An electron and a repulsive charge in a spherical cavity: local-energy bounds

In effective atomic units, H = −½∇² + 1/r acts in the 3D continuum region r < 1.5, with ψ = 0 at r = 1.5. Bound E, the lowest level with ℓ = 0, from both sides. Levels are counted within that sector.

Bounds, including intermediate ones, are rounded outwards (lower ones down, upper ones up). Gaps and shortfalls come from the printed numbers.

Since 1/r ≥ 2/3, and the lowest level without it is at least 2.193, E ≥ 2.859.

Put r = 1.5x and write the radial function as f(x). On 0 < x < 1,
  Hf = [−2x f″ − 4f′ + 6f]/(9x).
The boundary condition is f(1) = 0. If f > 0 inside, E lies between the extremes of the local energy e = Hf/f (Barta). For e to stay finite, f needs f′(0) = (3/2)f(0) (the cusp) and f″(1) = −2f′(1).

Degree 3 allows:
  f = (1 − x)(2 + 5x − 4x²) = 2 + 3x − 9x² + 4x³,
  f′ = 3 − 18x + 12x²,
  f″ = −18 + 24x,
  9x·Hf = 126x − 150x² + 24x³,
  e = (42 − 8x)/(6 + 15x − 12x²).
Expand both polynomials in x^j(1 − x)^(2 − j):
j | numerator | denominator | ratio
0 | 42 | 6 | 7.00
1 | 76 | 27 | 2.81
2 | 34 | 9 | 3.78
The denominators are positive, so f has no other zero and e is a weighted mean of the ratios. Rows 1 and 0 prove 2.81 ≤ E ≤ 7.00.

Degree 8 does better:
  f = (1 − x)(26 + 65x + 12x² − 56x³ − 23x⁴ + 24x⁵ + 5x⁶ − 4x⁷) = 26 + 39x − 53x² − 68x³ + 33x⁴ + 47x⁵ − 19x⁶ − 9x⁷ + 4x⁸,
  f′ = 39 − 106x − 204x² + 132x³ + 235x⁴ − 114x⁵ − 63x⁶ + 32x⁷,
  f″ = −106 − 408x + 396x² + 940x³ − 570x⁴ − 378x⁵ + 224x⁶,
  9x·Hf = 870x + 1314x² − 1728x³ − 2622x⁴ + 1878x⁵ + 894x⁶ − 630x⁷ + 24x⁸,
  e = (290 + 728x + 152x² − 722x³ − 96x⁴ + 202x⁵ − 8x⁶)/(78 + 195x + 36x² − 168x³ − 69x⁴ + 72x⁵ + 15x⁶ − 12x⁷).
Expand both polynomials in x^j(1 − x)^(7 − j):
j | numerator | denominator | ratio
0 | 290 | 78 | 3.7179
1 | 2758 | 741 | 3.7220
2 | 10610 | 2844 | 3.7307
3 | 21108 | 5667 | 3.7247
4 | 23246 | 6249 | 3.7200
5 | 14112 | 3780 | 3.7333
6 | 4378 | 1176 | 3.7228
7 | 546 | 147 | 3.7143
Rows 7 and 5, rounded outwards, prove 3.7142 ≤ E ≤ 3.7334. Subdivision sharpens that to 3.7142 ≤ E ≤ 3.7256, with e least at x = 1.

The next level in the sector is Δ ≈ 7.07 higher. Polynomials fitted to flatten e about a numerical solution's energy, checked exactly, give:
degree | lower | upper | gap/Δ | seconds
5 | 3.60 | 3.87 | 0.038 | 0.006
7 | 3.7219 | 3.7286 | 9.5e-4 | 0.01
9 | 3.725048 | 3.725147 | 1.4e-5 | 0.02
11 | 3.72509684 | 3.72509784 | 1.4e-7 | 0.02

At E ≈ 3.725 the eigenfunction's series begins 1 + 1.5x − 2.04x² − 2.61x³ + 1.32x⁴ + 1.59x⁵, and f/26 begins 1 + 1.5x − 2.04x² − 2.62x³ + 1.27x⁴ + 1.81x⁵. The printed f of degree 8 has ⟨r⟩ ≈ 0.8051, against 0.8051 for the eigenfunction (both uncertified). Its bounds are 0.0016 Δ apart, while its mean energy is only 5.6e-9 Δ above E (from unrounded values). The comparison bound falls short of the best upper bound by 0.12 Δ (potential's minimum).

Local-energy bounds on the lowest level at four values of ℓ:
ℓ | lower | upper
0 | 3.7250 | 3.7251
1 | 5.7014 | 5.7015
2 | 8.4634 | 8.4635
3 | 11.8584 | 11.8585
So E lies below every level of ℓ = 1, 2 and 3.